Is there a bond in the 2sσ state of OH⁸⁺?

An electron in ℝ³ has H = −½Δ − 8/r_A − 1/r_B in atomic units, with A and B fixed R apart. In ξ = (r_A+r_B)/R and η = (r_B−r_A)/R, the level that becomes 2s in the united atom, 2sσ, has axial angular momentum m = 0, one node in ξ and no node in η. With its energy E(R), does W = E + 8/R have a well, or dip under its limit at infinite R?

Bounds are rounded outwards (lower ones down, upper ones up), with distances after "good to" rounded up. The percentage and the limit on t come from the printed numbers, and are rounded down.

At large R, 2sσ becomes A's n = 2 parabolic state with n₁ = 1, n₂ = 0, at −8. There W ≈ −8 + 7/R + 3/(8R²) − 3/(32R³) (uncertified), which repels at long range through the charges 1 and 7 of the fragments.

With E = −2p²/R², 2r_Ar_B(H−E) is the sum of X = −∂(ξ²−1)∂ + p²(ξ²−1) − 9Rξ on ξ > 1 and Y = −∂(1−η²)∂ + p²(1−η²) − 7Rη on |η| < 1. X's second eigenvalue α and Y's lowest β grow with p and cancel at the level, so 2sσ lies above a trial energy exactly when α + β > 0 there. On Laguerre and Legendre series, X and Y are diagonal plus a sum of squares. Dropping the squares beyond a cut gives exact floors under α and β, and zeroing the coefficients beyond it gives ceilings. At R = 9.13, cuts at N Laguerre and L Legendre terms give:
N | L | W ≥ | W ≤ | above −8?
3 | 4 | −11.999 | −4.319 | undecided
3 | 6 | −10.376 | −5.971 | undecided
3 | 8 | −8.647 | −6.825 | undecided
3 | 10 | −7.575 | −7.140 | yes
3 | 12 | −7.279 | −7.216 | yes
3 | 14 | −7.234 | −7.227 | yes

By the virial theorem the product RE falls as R grows, with slope −⟨−½Δ⟩. So a floor under E at R keeps W ≥ −8 inwards as far as (RE + 8)/(−8). From R = 10:
E(10) ≥ −8.1, so RW ≥ 10×(−8.1) + 8 = −73, good to 9.13.
E(9.13) ≥ −8.11, so RW ≥ 9.13×(−8.11) + 8 = −66.0443, good to 8.26.
E(8.26) ≥ −8.12, so RW ≥ 8.26×(−8.12) + 8 = −59.0712, good to 7.39.
E(7.39) ≥ −8.13, so RW ≥ 7.39×(−8.13) + 8 = −52.0807, good to 6.52.
E(6.52) ≥ −8.15, so RW ≥ 6.52×(−8.15) + 8 = −45.138, good to 5.65.
E(5.65) ≥ −8.17, so RW ≥ 5.65×(−8.17) + 8 = −38.1605, good to 4.78.
E(4.78) ≥ −8.2, so RW ≥ 4.78×(−8.2) + 8 = −31.196, good to 3.9.
E(3.9) ≥ −8.24, so RW ≥ 3.9×(−8.24) + 8 = −24.136, good to 3.02.
E(3.02) ≥ −8.3, so RW ≥ 3.02×(−8.3) + 8 = −17.066, good to 2.14.
E(2.14) ≥ −8.4, so RW ≥ 2.14×(−8.4) + 8 = −9.976, good to 1.25.
E(1.25) ≥ −8.61, so RW ≥ 1.25×(−8.61) + 8 = −2.7625, good to 0.35.
E(0.35) ≥ −9.3, so RW ≥ 0.35×(−9.3) + 8 = 4.745, which isn't negative.
These 12 steps (70 ms) prove W ≥ −8 for all R ≤ 10. They exclude neither a well above −8 nor one beyond 10. The 7/R alone would allow steps of 7/8 ≈ 0.875; the first is 0.87, and the shortest but the last 0.87.

At R = 9.13, E ≤ −8.1051 lies at least 0.105 under −8, which is at least 11.9% of the repulsion 8/9.13. Multiplying both charges by t and dividing R by t multiplies E by t² and the repulsion by t³, so 2sσ would dip under its limit for t < 0.119.